Ground state of a quantum tree with five Dirichlet ends

The wires are AB, AC, AD, DE, DF, EH, FG, GI, IJ, AO, EO, FO, GO, IO of length 1. On each, the Hamiltonian is −d²/dx². At an end marked O, ψ = 0. At the vertices A to J, ψ is continuous and its outgoing slopes add up to zero. Bound the lowest level λ₁.

Bounds are rounded outwards (lower ones down, upper ones up), and the tabulated energies are rounded up. Gaps come from the printed bounds.

The total length is 14, and cutting AB, AC, EH or IJ would isolate a part from O, so rearrangement onto an interval with one free end gives λ₁ ≥ π²/784 ≥ 0.0125.

The torsion function w solves −w″ = 1. Its vertex values, named after the vertices, obey Σ(own − neighbour's)/ℓ = Σℓ/2, summed over a vertex's wires, of lengths ℓ:

4A − B − C − D = 2
−2A + 2B = 1
−2A + 2C = 1
−2A + 6D − 2E − 2F = 3
−2D + 6E − 2H = 3
−2D + 6F − 2G = 3
−2F + 6G − 2I = 3
−2E + 2H = 1
−2G + 6I − 2J = 3
−2I + 2J = 1

So (A, B, C, D, E, F, G, H, I, J) = (85, 99, 99, 86, 71, 60, 52, 85, 54, 68)/28.

wire | ℓ | w, with x from the first end | maximum | ∫w | ∫w²
AB | 1 | 85/28 + x − x²/2 | 99/28 at B | 3.369 | 11.373
AC | 1 | 85/28 + x − x²/2 | 99/28 at C | 3.369 | 11.373
AD | 1 | 85/28 + 15x/28 − x²/2 | 3.179 at x = 15/28 | 3.137 | 9.842
DE | 1 | 43/14 − x/28 − x²/2 | 43/14 at D | 2.887 | 8.360
DF | 1 | 43/14 − 3x/7 − x²/2 | 43/14 at D | 113/42 | 7.312
EH | 1 | 71/28 + x − x²/2 | 85/28 at H | 2.869 | 8.254
FG | 1 | 15/7 + 3x/14 − x²/2 | 2.166 at x = 3/14 | 25/12 | 4.348
GI | 1 | 13/7 + 4x/7 − x²/2 | 99/49 at x = 4/7 | 83/42 | 3.907
IJ | 1 | 27/14 + x − x²/2 | 17/7 at J | 95/42 | 5.138
AO | 1 | 85/28 − 71x/28 − x²/2 | 85/28 at A | 1.601 | 3.333
EO | 1 | 71/28 − 57x/28 − x²/2 | 71/28 at E | 1.351 | 2.363
FO | 1 | 15/7 − 23x/14 − x²/2 | 15/7 at F | 1.155 | 1.718
GO | 1 | 13/7 − 19x/14 − x²/2 | 13/7 at G | 1.012 | 1.313
IO | 1 | 27/14 − 10x/7 − x²/2 | 27/14 at I | 22/21 | 1.409

For a positive function, the least value of −w″/w is a lower bound (Barta), so λ₁ ≥ 1/max w ≥ 0.2828. As a trial state, w gives λ₁ ≤ ∫w/∫w² ≈ 30.81/80.04, at most 0.3850.

Grounding one more vertex (ψ = 0 there) gives a lowest level of at most λ₂. The new torsion function peaks at 51/22 for A, 2.705 for B, 2.705 for C, 57/26 for D, 2.936 for E, 3 for F, 67/20 for G, 3.252 for H, 45/13 for I and 7/2 for J. With D grounded it has A = 3/2, B = 2, C = 2, E = 1, F = 25/26, G = 18/13, H = 3/2, I = 22/13, J = 57/26 and peaks at J, so Barta gives λ₂ ≥ 0.456.

With more digits, the energy of w is 30.8095/80.0414 ≈ 0.38492, and its variance is 14/80.0414 − 0.38492² ≈ 0.026746. Temple's bound is 0.38492 − 0.026746/(0.456 − 0.38492), so λ₁ ≥ 0.0086, no better than Barta's 0.2828. Each further step solves −v″ = w and replaces w by v. The table gives its energy and variance, and Temple's bound both with λ₂ ≥ 0.456 and with λ₂ ≥ 0.648, which an exact count of levels proves.

step | upper | variance | lower, with 0.456 | with 0.648 | smaller gap/upper | time so far
1 | 0.38492 | 0.026746 | 0.0086 | 0.2832 | 26% | <1 ms
2 | 0.36863 | 0.001955 | 0.3462 | 0.3616 | 1.9% | 2 ms
3 | 0.3641 | 0.00060 | 0.3575 | 0.3619 | 0.60% | 4 ms
4 | 0.36262 | 0.000187 | 0.36061 | 0.36196 | 0.18% | 6 ms

With the bound on λ₂ at 1.79 times the last energy, this converges slowly. On a wire of length ℓ, a solution of energy k² is fixed by its end values, which allows an exact count. The number of levels below k² is Σ⌊kℓ/π⌋ plus the number of negative Gaussian pivots of the vertex matrix with diagonal Σ cot kℓ and off-diagonals −1/sin kℓ.

Here every kℓ is below π, so only the pivots count.

k | pivots, A to J | count
0.6016 | 5.83, 0.921, 0.609, 2.34, 3.04, 2.45, 3.10, 0.084, 2.15, 0.0063 | 0
0.6017 | 5.83, 0.921, 0.609, 2.34, 3.04, 2.45, 3.10, 0.082, 2.13, −0.011 | 1

The count alone gives 0.36192 ≤ λ₁ ≤ 0.36205. The iteration's best lower bound is sharper, so in all 0.36196 ≤ λ₁ ≤ 0.36205.